Casimir bounds for Ni₁₅ as a ring of 15 with second-neighbour bonds

All 15 sites are Ni²⁺ (s = 1). H = Σ J Sᵢ·Sⱼ over 30 bonds (model values, cm⁻¹):
J = 20 on 1–2, 1–15, 2–3, 3–4, 4–5, 5–6, 6–7, 7–8, 8–9, 9–10, 10–11, 11–12, 12–13, 13–14, 14–15
J = −8 on 1–3, 1–14, 2–4, 2–15, 3–5, 4–6, 5–7, 6–8, 7–9, 8–10, 9–11, 10–12, 11–13, 12–14, 13–15
Bound E₀, the lowest of its 1.4×10⁷ energies, by splitting H into solvable pieces.

Bounds are rounded outwards (lower ones down, upper ones up). Gaps, the slack and its shares come from the printed numbers.

If H is a sum of pieces, E₀ is at least the sum of their lowest eigenvalues. S(A) sums the spins on the sites A, so S(A)² = Σ s(s+1) + 2Σ Sᵢ·Sⱼ. Two such spins of sizes a and b, coupled to c (written a ⊗ b → c), have S(A)·S(B) = [c(c+1) − a(a+1) − b(b+1)]/2. Images are under the 30 symmetries generated by (2 15)(3 14)(4 13)(5 12)(6 11)(7 10)(8 9) and (1 2 3 4 5 6 7 8 9 10 11 12 13 14 15).

Minimizing each bond, E₀ ≥ −15×20×1×(1 + 1) − 15×8×1×1 = −720. That would need S₁·S(2,15) = −2×2 = −4, below its minimum −3.

A star is a site with some of its neighbours. A linear program shares the couplings among stars:
  10 S₁·S(2,15) ≥ −10×1×(2 + 1) = −30 [15 images]
  −8 S₁·S₃ ≥ −8×1×1 = −8 [15 images]
Pairs in several pieces get their full J: 2×10 = 20 on 1–2 (and pairs equivalent by symmetry). So E₀ ≥ −15×30 − 15×8 = −570. Triangles such as S(1,2,3)² gain nothing. Bicliques such as S(1,2)·S(3,15) gain nothing.

S(A)², S(B)² and S(A)·S(B) commute, so mixed pieces are solvable too, bonded or not:
  −(40/213) S₁·S(3,5,6,7,8) + (10/213) S(3,5,6,7,8)² is least at 1 ⊗ 2 → 3: −(40/213)×2 + (10/213)×6 = −20/213 [30 images]
  −(6/71) S₁·S(3,5,7,8,10) + (1/71) S(3,5,7,8,10)² is least at 1 ⊗ 3 → 4: −(6/71)×3 + (1/71)×12 = −6/71 [30 images]
  −(4/71) S(1,3)·S(5,6,7,14) + (2/213) S(1,3)² + (2/71) S(5,6,7,14)² is least at 2 ⊗ 2 → 4: −(4/71)×4 + (2/213)×6 + (2/71)×6 = 0 [30 images]
  −(40/213) S₁·S(3,4,5,14) + (10/213) S(3,4,5,14)² is least at 1 ⊗ 2 → 3: −(40/213)×2 + (10/213)×6 = −20/213 [30 images]
  −(224/213) S₁·S(3,5,12,14) + (28/213) S(3,5,12,14)² is least at 1 ⊗ 4 → 5: −(224/213)×4 + (28/213)×20 = −112/71 [15 images]
  (2000/213) S₁·S(2,15) + (500/213) S(2,15)² is least at 1 ⊗ 2 → 1: (2000/213)×(−3) + (500/213)×6 = −1000/71 [15 images]
  −(16/3) S₁·S(3,14) + (4/3) S(3,14)² is least at 1 ⊗ 2 → 3: −(16/3)×2 + (4/3)×6 = −8/3 [15 images]
Pairs in several pieces get their full J: 2×2000/213 + 10×20/213 + 4×4/71 + 2×2/71 = 20 on 1–2; 1000/213 + 2×56/213 + 8×20/213 + 2×4/71 + 6×2/71 + 2×4/213 − 4×4/71 − 2×6/71 − 6×40/213 − 2×224/213 − 2×16/3 = −8 on 1–3; 4×20/213 + 4×2/71 − 2×4/71 − 2×40/213 = 0 on 1–4, 1–6; 8/3 + 56/213 + 4×20/213 + 2×2/71 − 6×4/71 − 2×6/71 − 4×40/213 − 2×224/213 = 0 on 1–5; 2×56/213 + 2×20/213 + 2×4/71 − 2×4/71 − 4×6/71 − 2×40/213 = 0 on 1–7; 56/213 + 4×4/71 + 2×2/71 − 2×6/71 − 2×40/213 = 0 on 1–8 (and pairs equivalent by symmetry). Subtract the squares' s(s+1) terms, (9730/71)×2 = 19460/71. So E₀ ≥ −30×20/213 − 30×6/71 − 30×20/213 − 15×112/71 − 15×1000/71 − 15×8/3 − 19460/71 = −39560/71.

Any state's mean energy bounds E₀ from above. A collinear state with 2, 4, 6, 8, 10, 12, 14 down frustrates 1–14, 1–15, 2–15 and gives −14×20 − 13×8 + 2×8 + 20 = −348. In a coupled state Sᵢ acts as gᵢS(A) (projection theorem), with g = 1 at first. Joining A to B adds the energy K times the product S(A)·S(B), where K = Σ J gᵢgⱼ over the bonds between them:
  Align S(1,3) to 2: g = 1/2, inner bonds −8×1 = −8.
  Align S(13,15) to 2: g = 1/2, inner bonds −8×1 = −8.
  S(13,15) with S₁₄, 2 ⊗ 1 → 1: product (2 − 6 − 2)/2 = −3, K = 2×20×(1/2) = 20, energy −60; g scales by (6 − 3)/2 = 3/2 and −1/2.
  S(1,3) with S₂, 2 ⊗ 1 → 1: product (2 − 6 − 2)/2 = −3, K = 2×20×(1/2) = 20, energy −60; g scales by (6 − 3)/2 = 3/2 and −1/2.
  S(1,2,3) with S₅, 1 ⊗ 1 → 2: product (6 − 2 − 2)/2 = 1, K = −8×(3/4) = −6, energy −6; g scales by 1/2 and 1/2.
  S(1,2,3,5) with S₄, 2 ⊗ 1 → 1: product (2 − 6 − 2)/2 = −3, K = −8×(−1/4) + 20×(3/8) + 20×(1/2) = 19.5, energy −58.5; g scales by (6 − 3)/2 = 3/2 and −1/2.
  S(1…5) with S₇, 1 ⊗ 1 → 2: product (6 − 2 − 2)/2 = 1, K = −8×(3/4) = −6, energy −6; g scales by 1/2 and 1/2.
  S(1…5,7) with S₆, 2 ⊗ 1 → 1: product (2 − 6 − 2)/2 = −3, K = −8×(−1/4) + 20×(3/8) + 20×(1/2) = 19.5, energy −58.5; g scales by (6 − 3)/2 = 3/2 and −1/2.
  S(1…7) with S₉, 1 ⊗ 1 → 2: product (6 − 2 − 2)/2 = 1, K = −8×(3/4) = −6, energy −6; g scales by 1/2 and 1/2.
  S₁₁ with S(13,14,15), 1 ⊗ 1 → 2: product (6 − 2 − 2)/2 = 1, K = −8×(3/4) = −6, energy −6; g scales by 1/2 and 1/2.
  S(11,13,14,15) with S₁₂, 2 ⊗ 1 → 1: product (2 − 6 − 2)/2 = −3, K = 20×(1/2) + 20×(3/8) − 8×(−1/4) = 19.5, energy −58.5; g scales by (6 − 3)/2 = 3/2 and −1/2.
  S(1…7,9) with S₈, 2 ⊗ 1 → 1: product (2 − 6 − 2)/2 = −3, K = −8×(−1/4) + 20×(3/8) + 20×(1/2) = 19.5, energy −58.5; g scales by (6 − 3)/2 = 3/2 and −1/2.
  S(1…9) with S(11…15), 1 ⊗ 1 → 2: product (6 − 2 − 2)/2 = 1, K = −8×(−3/8)×(81/256) + 20×(81/256)×(9/16) − 8×(−27/128)×(9/16) − 8×(3/4)×(3/4) = 981/1024, energy 981/1024; g scales by 1/2 and 1/2.
  S(1…9,11…15) with S₁₀, 2 ⊗ 1 → 1: product (2 − 6 − 2)/2 = −3, K = −2×8×(−1/4) + 2×20×(3/8) = 19, energy −57.
So E₀ ≤ −2×8 − 2×60 − 4×6 − 4×58.5 + 981/1024 − 57 < −450.04, with S = 1.

method | certified E₀ | relative gap to −513.94
30 bonds | ≥ −720.00 | 40%
+ 165 stars | ≥ −570.00 | 11%
+ 15 triangles | ≥ −570.00 | 11%
+ 15 bicliques | ≥ −570.00 | 11%
165 pieces as above | ≥ −557.19 | 8.4%
SDP, ⟨O†O⟩ ≥ 0 for O linear in the spins (7 moments, <0.1 s) | ≥ −806.14 | 57%
SDP, O quadratic (231 moments, 0.4 s) | ≥ −520.69 | 1.3%
collinear | ≤ −348.00 | 32%
coupled | ≤ −450.04 | 12%
matrix-product state (80 multiplets kept, S = 0, 2 s) | ≤ −513.94 | 0

Uncertified ⟨Sᵢ·Sⱼ⟩, averaged over images, in the matrix-product state (coupled state in brackets): −1.385 (−1.238) on 1–2, 0.821 (0.655) on 1–3. The last split's slack, −513.94 + 557.19 = 43.25, divides among its pieces by how far their means in that state (from unrounded correlations) exceed their minima:
piece | mean | minimum | share with images
(2000/213) S₁·S(2,15) + (500/213) S(2,15)² | −12.77 | −1000/71 | 46%
−(16/3) S₁·S(3,14) + (4/3) S(3,14)² | −2.10 | −8/3 | 20%
−(224/213) S₁·S(3,5,12,14) + (28/213) S(3,5,12,14)² | −1.06 | −112/71 | 18%
−(40/213) S₁·S(3,5,6,7,8) + (10/213) S(3,5,6,7,8)² | −0.014 | −20/213 | 6%
−(6/71) S₁·S(3,5,7,8,10) + (1/71) S(3,5,7,8,10)² | −0.017 | −6/71 | 5%
−(40/213) S₁·S(3,4,5,14) + (10/213) S(3,4,5,14)² | −0.044 | −20/213 | 3%
−(4/71) S(1,3)·S(5,6,7,14) + (2/213) S(1,3)² + (2/71) S(5,6,7,14)² | 0.045 | 0 | 3%
Rounding makes the shares total 101%.